Classical spins with Dzyaloshinskii–Moriya terms on the pyrochlore lattice, with J₁, D₁ and J₃

The infinite pyrochlore lattice has sites (0,0,0), (1,1,0), (1,0,1), (0,1,1), repeated with periods (2,2,0), (2,0,2) and (0,2,2), with metric R² = x² + y² + z². Each site has a classical unit vector S in three dimensions, and each pair of class 1 has the energy J₁ S·S′ + D₁ n·(S×S′) and each pair of class 3 has the energy J₃ S·S′. For the separation (x, y, z) from S to S′, n is the shortest integer vector along it.

class | R² | example | pairs per site
1 | 2 | (0,0,0) to (1,1,0) | 3
3 | 8 | (0,0,0) to (−2,2,0), no site at its midpoint | 3

Bound the ground-state energy per site, E₀, for (J₁, D₁, J₃) = (−2, 4, −1), (−1, 1, 1), (2, 5, 2) and (5, 2, 2).

Decimal bounds are rounded outwards (lower ones down, upper ones up). Gaps come from the printed bounds.

The Luttinger–Tisza method relaxes |S| = 1 on every site to ⟨|S|²⟩ = 1 on average. The energy is then a quadratic form in Fourier modes, so E₀ ≥ min λ(k), where λ is the lowest eigenvalue of Λ = ½ Σ M e^(ik·r), summed over the separations r from one sublattice to another, with M the matrix of a bond S·MS′. Here k·r = ux + vy + wz, and the sublattices are those of (0,0,0), (0,1,1), (1,0,1) and (1,1,0). The nonzero upper entries are
Λ(1x,1x) = Λ(1y,1y) = Λ(1z,1z) = J₃(cos(2u−2w) + cos(2u−2v) + cos(2v−2w))
Λ(1x,2x) = Λ(1y,2y) = Λ(1z,2z) = J₁ cos(v+w)
Λ(1x,2y) = Λ(1z,2x) = D₁ i sin(v+w)
Λ(1x,2z) = Λ(1y,2x) = −D₁ i sin(v+w)
Λ(1x,3x) = Λ(1y,3y) = Λ(1z,3z) = J₁ cos(u+w)
Λ(1x,3y) = Λ(1y,3z) = D₁ i sin(u+w)
Λ(1x,4x) = Λ(1y,4y) = Λ(1z,4z) = J₁ cos(u+v)
Λ(1x,4z) = Λ(1z,4y) = −D₁ i sin(u+v)
Λ(1y,3x) = Λ(1z,3y) = −D₁ i sin(u+w)
Λ(1y,4z) = Λ(1z,4x) = D₁ i sin(u+v)
Λ(2x,2x) = Λ(2y,2y) = Λ(2z,2z) = J₃(cos(2u+2v) + cos(2u+2w) + cos(2v−2w))
Λ(2x,3x) = Λ(2y,3y) = Λ(2z,3z) = J₁ cos(u−v)
Λ(2x,3z) = Λ(2y,3z) = D₁ i sin(u−v)
Λ(2x,4x) = Λ(2y,4y) = Λ(2z,4z) = J₁ cos(u−w)
Λ(2x,4y) = Λ(2z,4y) = −D₁ i sin(u−w)
Λ(2y,4x) = Λ(2y,4z) = D₁ i sin(u−w)
Λ(2z,3x) = Λ(2z,3y) = −D₁ i sin(u−v)
Λ(3x,3x) = Λ(3y,3y) = Λ(3z,3z) = J₃(cos(2u+2v) + cos(2u−2w) + cos(2v+2w))
Λ(3x,4x) = Λ(3y,4y) = Λ(3z,4z) = J₁ cos(v−w)
Λ(3x,4y) = Λ(3x,4z) = −D₁ i sin(v−w)
Λ(3y,4x) = Λ(3z,4x) = D₁ i sin(v−w)
Λ(4x,4x) = Λ(4y,4y) = Λ(4z,4z) = J₃(cos(2u+2w) + cos(2u−2v) + cos(2v+2w))

Symmetric points of the zone, with some exact eigenvalues, are:
k₁ = (0°, 0°, 0°): 3J₃ − J₁ (×9), 3J₁ + 3J₃ (×3)
k₂ = (90°, 0°, 0°): J₁ − 2D₁ − J₃, −J₁ − J₃ (×2), J₁ + 2D₁ − J₃, and eight more
k₃ = (90°, 45°, 0°)
k₄ = (45°, 45°, 45°): −J₁ − J₃ (×3), 2J₁ − J₃, and eight more

For (−2, 4, −1), the largest singular value of M is 6 in class 1 and 1 in class 3, so term by term E₀ ≥ −3·6 − 3·1 = −21.
In floating point, λ = −9, −11.2462, −10.3077, −11.5680 at the symmetric points. The least found is −12.5826, at k = (28.4°, 28.4°, 28.4°). A grid of N steps along each reciprocal period misses at most B(2π/N)²/8, where B sums bounds on Λ's second derivatives in those phases. With B = 33/2, the grids N = 8, 64, 8192 (refined only where needed, in interval arithmetic) have the least λ = −12.4699, −12.5822, −12.58259, and so prove E₀ ≥ −13.8, −12.603, −12.5826, in 20 s. The eigenvector there would need |S|² = (1.90, 0.70, 0.70, 0.70) on the sublattices.
Noncoplanar spins, optimized in the 16-site cell with periods (2,2,0), (2,−2,0), (0,0,8) (directions not listed), have energies per site, coupling by coupling, of (−4.5332, −6.5628, −1) and E ≤ −12.0960. So −12.5826 ≤ E₀ ≤ −12.0960. Relative to the size of the upper bound, the gaps were 74% (terms) and 4.0% (Luttinger–Tisza).

For (−1, 1, 1), the largest singular value of M is √3 in class 1 and 1 in class 3, so term by term E₀ ≥ −3·√3 − 3·1 ≥ −8.20.
Here λ = 0, −4.4495, −4.2508, −3.6295 at the symmetric points. The least found is −4.4708, at k = (82°, 0°, 0°). With B = 33/4, the grids N = 8, 64, 8192 have the least λ = −4.4579, −4.4706, −4.47075, and so prove E₀ ≥ −5.10, −4.4806, −4.4708, in 50 s. The eigenvector there is elliptical, with axis ratio 0.47 on the first sublattice.
Noncoplanar spins, optimized in the 8-site cell with periods (2,0,2), (2,0,−2), (0,4,0) (directions not listed), have energies (−0.8164, −2.6330, −1) and E ≤ −4.4494. So −4.4708 ≤ E₀ ≤ −4.4494. The gaps were 84% (terms) and 0.48% (Luttinger–Tisza).

For (2, 5, 2), the largest singular value of M is √54 in class 1 and 2 in class 3, so term by term E₀ ≥ −3·√54 − 3·2 ≥ −28.05.
Here λ = 4, −14.6811, −13.2028, −8.6883 at the symmetric points. The least found is −14.6811, at k₂. With B = 21, the grids N = 8, 64, 8192 each have the least λ = −14.6811, and so prove E₀ ≥ −16.4, −14.707, −14.6812, in 5 s.
Noncoplanar spins, optimized in the 8-site cell with periods (2,0,2), (2,0,−2), (0,4,0) (directions not listed), have energies (0.78085, −13.46199, −2) and E ≤ −14.6811. So −14.6812 ≤ E₀ ≤ −14.6811. The gaps were 91% (terms) and 0.00068% (Luttinger–Tisza, all from the grid and rounding).

For (5, 2, 2), the largest singular value of M is √33 in class 1 and 2 in class 3, so term by term E₀ ≥ −3·√33 − 3·2 ≥ −23.24.
Here λ = 1, −8.1231, −8.0199, −7.5887 at the symmetric points. The least found is −8.7152, at k = (66.5°, 53.8°, 0°). With B = 75/4, the grids N = 8, 64, 8192 have the least λ = −8.6453, −8.7136, −8.71517, and so prove E₀ ≥ −10.1, −8.737, −8.7152, in 30 s. The eigenvector there would need |S|² = (0.09, 1.91, 1.91, 0.09) on the sublattices.
Noncoplanar spins, optimized in the 8-site cell with periods (2,0,2), (2,0,−2), (0,4,0) (directions not listed), have energies (−3.6379, −2.4852, −2) and E ≤ −8.1231. So −8.7152 ≤ E₀ ≤ −8.1231. The gaps were 186% (terms) and 7.3% (Luttinger–Tisza).